Bazley's bounds for two particles in a two-dimensional trap, with softened dipolar repulsion

Two particles in ℝ² have H = ½(p₁² + p₂² + r₁² + r₂²) + V in oscillator units, with V = 10/(1 + r³) at distance r. E is the lowest level with relative angular momentum 1 (as for polarized fermions) and an unexcited centre of mass.

Bounds are rounded outwards (lower ones down, upper ones up). Gaps come from the printed numbers.

Write the state as f(r) times the free r exp(−r²/4). On f, H = 3 + K + V, and means ⟨…⟩ have the weight r³ exp(−r²/2). Here Krᵏ = k rᵏ − k(k + 2) rᵏ⁻², so Kr² = −8 + 2r² and Kr⁴ = −24r² + 4r⁴. ⟨Krᵏ⟩ = 0 and ⟨r⟩ = μ = (3/2)√(π/2) ≈ 1.879971 give ⟨r²⟩ = 4, ⟨r³⟩ = 5μ, ⟨r⁴⟩ = 24, ⟨r⁵⟩ = 35μ, ⟨r⁶⟩ = 192, ⟨r⁷⟩ = 315μ, ⟨r⁸⟩ = 1920, ⟨r⁹⟩ = 3465μ and ⟨r¹¹⟩ = 45045μ.

K has eigenfunctions f₀ = 1, f₁ = 1 − (1/4)r² and f₂ = 1 − (1/2)r² + (1/24)r⁴, at 0, 2 and 4, and ⟨f₁²⟩ = ⟨1 − (1/2)r² + (1/16)r⁴⟩ = 1 − 2 + 3/2 = 1/2 and ⟨f₂²⟩ = ⟨1 − r² + (1/3)r⁴ − (1/24)r⁶ + (1/576)r⁸⟩ = 1 − 4 + 8 − 8 + 10/3 = 1/3. If P projects on the first n, Schwarz's inequality gives Bazley's V ≥ P(PV⁻¹P)⁻¹P. K plus this smaller operator is an n × n matrix with all other levels untouched, so its levels are lower bounds. V⁻¹ = (1 + r³)/10 needs
⟨f₀|1 + r³|f₀⟩ = ⟨1 + r³⟩ = 1 + 5μ
⟨f₀|1 + r³|f₁⟩ = ⟨1 − (1/4)r² + r³ − (1/4)r⁵⟩ = 1 − 1 + 5μ − (35/4)μ = −(15/4)μ
⟨f₁|1 + r³|f₁⟩ = ⟨1 − (1/2)r² + r³ + (1/16)r⁴ − (1/2)r⁵ + (1/16)r⁷⟩ = 1/2 + (115/16)μ
⟨f₀|1 + r³|f₂⟩ = ⟨1 − (1/2)r² + r³ + (1/24)r⁴ − (1/2)r⁵ + (1/24)r⁷⟩ = (5/8)μ
⟨f₁|1 + r³|f₂⟩ = ⟨1 − (3/4)r² + r³ + (1/6)r⁴ − (3/4)r⁵ − (1/96)r⁶ + (1/6)r⁷ − (1/96)r⁹⟩ = −(155/32)μ
⟨f₂|1 + r³|f₂⟩ = ⟨1 − r² + r³ + (1/3)r⁴ − r⁵ − (1/24)r⁶ + (1/3)r⁷ + (1/576)r⁸ − (1/24)r⁹ + (1/576)r¹¹⟩ = 1/3 + (565/64)μ.
Normalized, V⁻¹ ≈ [[1.040, −0.9970, 0.2035], [−0.9970, 2.802, −2.231], [0.2035, −2.231, 5.079]], which is inverted before rounding.
n = 1 gives the level 10/(1 + 5μ) ≈ 0.962 < 2, so E − 3 ≥ 0.961.
For n = 2, inverting and adding K gives [[1.459, 0.519], [0.519, 2.542]], with lowest eigenvalue 2.0005 − √(0.5415² + 0.519²) ≈ 1.250 < 4, so E − 3 ≥ 1.250.
For n = 3, inverting and adding K gives [[1.7244, 0.8586, 0.3080], [0.8586, 2.9761, 0.3943], [0.3080, 0.3943, 4.3577]], with lowest eigenvalue 1.285 < 6, so E − 3 ≥ 1.284.

Rayleigh–Ritz in the same functions gives upper bounds. Here are the bounds on E − 3, with gaps relative to V's shift of this level, about 1.29.
n | lower | upper | gap
1 | 0.961 | 2.065 | 86%
2 | 1.250 | 1.300 | 3.9%
4 | 1.2899 | 1.2914 | 0.12%
8 | 1.29102 | 1.29133 | 0.024%
16 | 1.291229 | 1.291280 | 0.0040%
32 | 1.29127667 | 1.29127711 | 3.4×10⁻⁵%
Inner projections and Rayleigh–Ritz on 16 powers of r, odd ones included (0.13 s), give 1.291277029 ≤ E − 3 ≤ 1.291277099. Altogether 4.291277029 ≤ E ≤ 4.291277099.